Closed-form bounds for a C₂₁H₁₅ radical with four hexagons in the Hubbard model

The molecule is C₂₁H₁₅, with the SMILES [CH2]c1cccc2c3ccccc3c3c(C=C)cccc3c12. Its 21 carbons, numbered in that order, have one π orbital each, and the 24 bonds are 1–2–…–16, 17–18–19–20–21, 2–21, 6–21, 7–12, 13–20 and 14–17. The Hamiltonian is H = −t Σ hᵢⱼ + U Σ nᵢ↑nᵢ↓, where hᵢⱼ = Σσ (c†ᵢσ cⱼσ + h.c.) hops along a bond. Here t = 1 and U = 3, so energies are in units of t.

We bracket E₀, the lowest energy of this finite lattice model with 21 π electrons, from the bond graph and its spectrum. Working figures are rounded, while bounds come from interval arithmetic.

Bounds are rounded outwards (lower ones down, upper ones up), and working figures to the nearest. Gaps and percentages come from the printed bounds.

The graph is bipartite, with the 11 atoms 1, 3, 5, 7, 9, 11, 13, 15, 17, 19 and 21 on one sublattice and 10 on the other, so by Lieb's theorem the ground state has spin 1/2. Its adjacency matrix A has one zero eigenvalue, and the others are ±x, where y = x² solves y¹⁰ − 24y⁹ + 241y⁸ − … + 162 = 0. So x = 2.5677, 2.0950, 2.0098, 1.5048, 1.4142, 1.3230, 1.1447, 0.9067, 0.7194 and 0.5600. Dropping the repulsion gives E₀ ≥ −2Σx ≥ −28.491.

At half filling the repulsion equals 1.5Σ(nᵢ − 1)². Shared equally among each atom's bonds, it leaves 24 dimers, whose lowest states are singlets at w/2 − √(w²/4 + 4), with w the mean of 3/degree over the two ends.

degrees | bonds | w | energy ≥
1 and 2 | 1 | 9/4 | −1.1697
1 and 3 | 1 | 2 | −1.2361
2 and 2 | 7 | 3/2 | −1.3861
2 and 3 | 7 | 5/4 | −1.4704
3 and 3 | 8 | 1 | −1.5616

These add up to −34.8941, worse than dropping the repulsion. Give each atom all of its repulsion and half of each hop. Its d neighbours act as one orbital with hopping √d/2, so that star's lowest energy is 0.75 − √(0.5625 + d). With two of degree 1, 11 of degree 2 and eight of degree 3, E₀ ≥ −2×0.5000 − 11×0.8508 − 8×1.1375 = −19.4588.

Langer and Mattis's bound splits H − 15.75 by spin, into two copies of Tσ + 0.75Σsᵢ(nᵢσ − ½), where Tσ is one spin's hopping and sᵢ = 2nᵢ,−σ − 1 = ±1 is conserved. With s the diagonal matrix of those signs, each is at least −½tr√(A² + 0.5625 − 0.75(As + sA)). Changing sign on one sublattice reverses only the last term, so by concavity it can be dropped:
E₀ ≥ 15.75 − tr√(A² + 0.5625) ≈ 15.75 − 2(2.6750 + 2.2252 + 2.1452 + 1.6813 + 1.6008 + 1.5208 + 1.3685 + 1.1767 + 1.0392 + 0.9360) − 0.75 = −17.7374, and the certified bound is E₀ ≥ −17.738.

For upper bounds, let the two spins fill the negative levels of −A with opposite staggered potentials ±Δ. At Δ = 0.9, with ω = √(x² + Δ²), each eigenvalue ±x contributes −x²/ω to the hopping energy and Δ/ω to the total staggered moment.

x | eigenvalues | ω | x²/ω | Δ/ω
2.5677 | 2 | 2.721 | 2.423 | 0.331
2.0950 | 2 | 2.280 | 1.925 | 0.395
2.0098 | 2 | 2.202 | 1.834 | 0.409
1.5048 | 2 | 1.753 | 1.292 | 0.513
1.4142 | 2 | 1.676 | 1.193 | 0.537
1.3230 | 2 | 1.600 | 1.094 | 0.563
1.1447 | 2 | 1.456 | 0.900 | 0.618
0.9067 | 2 | 1.278 | 0.643 | 0.704
0.7194 | 2 | 1.152 | 0.449 | 0.781
0.5600 | 2 | 1.060 | 0.296 | 0.849
0.0000 | 1 | 0.900 | 0.000 | 1.000

The hopping energy is −24.098, and the moment per atom is m = 0.5905. Each atom's double occupancy is (1 − mᵢ²)/4, and uneven moments only lower the total, so this spin-density wave's repulsion is at most 15.75(1 − m²) ≈ 10.258, and E₀ ≤ −13.839. A self-consistent unrestricted determinant reaches −13.931, with |n↑ − n↓| = 0.82 (1), 0.77 (16), 0.62 (15), 0.61 (3), 0.60 (5, 17), 0.59 (19), 0.58 (8, 11), 0.57 (4, 18), 0.56 (9, 10), 0.50 (21), 0.49 (13, 14), 0.48 (2, 6) and 0.47 (7, 12, 20) on the atoms in brackets.

A product of singlets puts the six-electron ground state on the hexagons {2, 3, 4, 5, 6, 21}, {7, 8, 9, 10, 11, 12} and {13, 14, 17, 18, 19, 20} (at most −4.4333 each) and the two-electron one on 15–16 (1.5 − √6.25 = −1.0000), and leaves one electron on atom 1. The other five bonds average to zero, so E₀ ≤ −14.299.

With the product of singlets, −17.738 ≤ E₀ ≤ −14.299, a gap of 24% of that state's binding energy from separate atoms. Redoing the closed-form constructions at other U gives:

U | E₀ ≥ | ≤ spin-density wave | ≤ product of singlets | gap to the best of these
0.5 | −26.126 | −25.871 | −23.591 | 0.99%
1 | −24.021 | −23.260 | −21.364 | 3.3%
2 | −20.505 | −18.112 | −17.464 | 13%
4 | −15.534 | −10.985 | −11.834 | 31%
8 | −10.080 | −5.854 | −6.616 | 52%
16 | −5.680 | −2.981 | −3.427 | 66%